Lowest energy at 4 flux quanta per cell in a hexagonal lattice with plane group p31m

A spinless charge in the infinite plane has H = (−i∇ − A)² + V, with

V = 0.3 C₁ − 0.3 C₂ + 0.05 C₃
C₁ = cos x + cos y + cos(x − y)
C₂ = sin(2x − y) − sin(x − 2y) − sin(x + y)
C₃ = cos(3x − 2y) + cos(3x − y) + cos(2x − 3y) + cos(2x + y) + cos(x − 3y) + cos(x + 2y)

The coordinates are the phases bᵢ·r of the cell's reciprocal basis, so ∇² = ∂x² + ∂x∂y + ∂y², with energies in units of ħ²b₁²/2m. Reciprocal vectors G = (h, j) have integer entries, and |G|² = h² + hj + j². Lengths are in units of 1/b₁. The field B = curl A is uniform, and B times the cell's area is 2π × 4. Bound the bottom E₀ of the spectrum.

Bounds are rounded outwards (lower ones down, upper ones up) unless marked ≈, and the factors exp(−X/2) and √(1 − exp(−X)) below are rounded up. Percentages come from the printed numbers.

The cell's area is 4π²/√0.75, so B ≈ 0.5513289, and without V the Landau levels are (2n + 1)B. Term by term V ≥ −(0.3×3 + 0.3×3 + 0.05×6) = −2.1, and subdividing the cell proves V ≥ v = −0.851. Hence E₀ ≥ B + v ≥ −0.300. By the diamagnetic inequality, E₀ is also at least its value with no field, which plane waves put above −0.141. To mix the two, let K = (−i∇ − A)² ≥ B and write H = 0.8K + (0.2K + V). The bracket is at least the bottom of −0.2∇² + V, which plane waves put above −0.344. So E₀ ≥ 0.8B − 0.344 ≥ 0.097, better than either.

Let P project on the lowest Landau level. It turns a wave exp(iG·r) into exp(−X/2) times a unitary, with X = |G|²/2B. These are the waves of V and V²:

wave | G² | sum of coefficients' sizes ≤ | X | exp(−X/2) ≤
C₁ | 1 | 3 | 0.907 | 0.636
C₂ | 3 | 3 | 2.72 | 0.257
C₃ | 7 | 6 | 6.35 | 0.042
C₄ = cos(2x − y) + cos(x − 2y) + cos(x + y) | 3 | 3 | 2.72 | 0.257
C₅ = cos 2x + cos 2y + cos(2x − 2y) | 4 | 3 | 3.628 | 0.164
C₆ = sin(3x − 2y) + sin(3x − y) − sin(2x − 3y) − sin(2x + y) − sin(x − 3y) − sin(x + 2y) | 7 | 6 | 6.35 | 0.042
C₇ = cos 3x + cos 3y + cos(3x − 3y) | 9 | 3 | 8.16 | 0.017
C₈ = cos(4x − 2y) + cos(2x − 4y) + cos(2x + 2y) | 12 | 3 | 10.9 | 0.005
C₉ = cos(4x − 3y) + cos(4x − y) + cos(3x − 4y) + cos(3x + y) + cos(x − 4y) + cos(x + 3y) | 13 | 6 | 11.8 | 0.003
C₁₀ = sin(4x − 3y) + sin(4x − y) − sin(3x − 4y) − sin(3x + y) − sin(x − 4y) − sin(x + 3y) | 13 | 6 | 11.8 | 0.003
C₁₁ = cos 4x + cos 4y + cos(4x − 4y) | 16 | 3 | 14.5 | 0.001
C₁₂ = sin(5x − 3y) + sin(5x − 2y) − sin(3x − 5y) − sin(3x + 2y) − sin(2x − 5y) − sin(2x + 3y) | 19 | 6 | 17.2 | 0.001
C₁₃ = cos(5x − 4y) + cos(5x − y) + cos(4x − 5y) + cos(4x + y) + cos(x − 5y) + cos(x + 4y) | 21 | 6 | 19.0 | 0.001
C₁₄ = cos 5x + cos 5y + cos(5x − 5y) | 25 | 3 | 22.7 | 0.001
C₁₅ = cos(6x − 3y) + cos(3x − 6y) + cos(3x + 3y) | 27 | 3 | 24.5 | 0.001
C₁₆ = cos(6x − 4y) + cos(6x − 2y) + cos(4x − 6y) + cos(4x + 2y) + cos(2x − 6y) + cos(2x + 4y) | 28 | 6 | 25.4 | 0.001

So ‖PVP‖ ≤ 0.9×0.636 + 0.9×0.257 + 0.3×0.042 = 0.8163. Each wave leaks out of the level with amplitude √(1 − exp(−X)), so the squared coupling to higher levels is at most (0.9×0.773 + 0.9×0.967 + 0.3×1)² ≤ 3.482. It's also at most ‖PV²P‖, and
V² = 0.2775 + 0.0925 C₁ + 0.0175 C₃ + 0.0325 C₄ + 0.075 C₅ − 0.075 C₆ + 0.12 C₇ − 0.0125 C₈ + 0.015 C₉ + 0.015 C₁₀ + 0.0025 C₁₁ − 0.015 C₁₂ + 0.0025 C₁₃ + 0.0025 C₁₄ + 0.0025 C₁₅ + 0.00125 C₁₆
makes that at most 0.2775 + 0.2775×0.636 + 0.105×0.042 + 0.0975×0.257 + 0.225×0.164 + 0.45×0.042 + 0.36×0.017 + 0.0375×0.005 + 0.09×0.003 + 0.09×0.003 + 0.0075×0.001 + 0.09×0.001 + 0.015×0.001 + 0.0075×0.001 + 0.0075×0.001 + 0.0075×0.001 ≤ 0.547. The two blocks of H are at least B − 0.8163 ≥ −0.2650 and 3B + v ≥ 0.8029. The 2×2 matrix with that diagonal and squared coupling 0.547 gives E₀ ≥ −0.644, which is no improvement. From above, the level's Gaussian state damps each wave by exp(−X). Centred at (2/3, 4/3)π, where C₁ ≈ −1.50, C₂ ≈ 0 and C₃ ≈ −3.00, it gives E₀ ≤ 0.370.

The unitaries for (1, 0) and (0, 1) commute up to exp(±2πi × 1/4), so they reduce to 4×4 clock and shift matrices, times phases exp(iθ₁) and exp(iθ₂). Now let P keep N levels. At each θ, Ritz's method gives an upper bound. Any E < (2N + 1)B + v is a lower one if no eigenvalue falls below it on subtracting [PV²P − (PVP)²]/[(2N + 1)B + v − E] (Schur). The best state's energy is stationary in θ, so a grid of half-spacing δ misses it by at most ½Σ|V(G)|(|h| + |j|)²δ² ≈ 6.70δ², an allowance that the lower bounds include.

N | (2N + 1)B + v | E₀ ≥ | E₀ ≤ | width/(B − E₀) | allowance for θ | time
1 | 0.80 | 0.060 | 0.222 | 45% | 0.0014 | 2.5 s
2 | 1.91 | 0.154 | 0.220 | 18% | 0.0014 | 0.7 s
4 | 4.11 | 0.189 | 0.203 | 3.9% | 0.00016 | 1.7 s
8 | 8.52 | 0.19437 | 0.19466 | 0.081% | 1.7×10⁻⁵ | 3.7 s
20 | 21.75 | 0.194441 | 0.194459 | 0.0050% | 1.7×10⁻⁵ | 12 s

So 0.194441 ≤ E₀ ≤ 0.194459, and the lattice lowers the energy by between 0.356869 and 0.356888. The lowest level's upper bound alone finds 92% of the proved 0.356869. At other fields:

flux quanta | B | E₀ | B − E₀
0 | 0 | [−0.141, −0.140] | [0.140, 0.141]
2 | 0.2757 | [0.000, 0.002] | [0.273, 0.276]
4 | 0.5513289 | [0.194441, 0.194459] | [0.356869, 0.356888]
8 | 1.1027 | [0.663, 0.664] | [0.438, 0.440]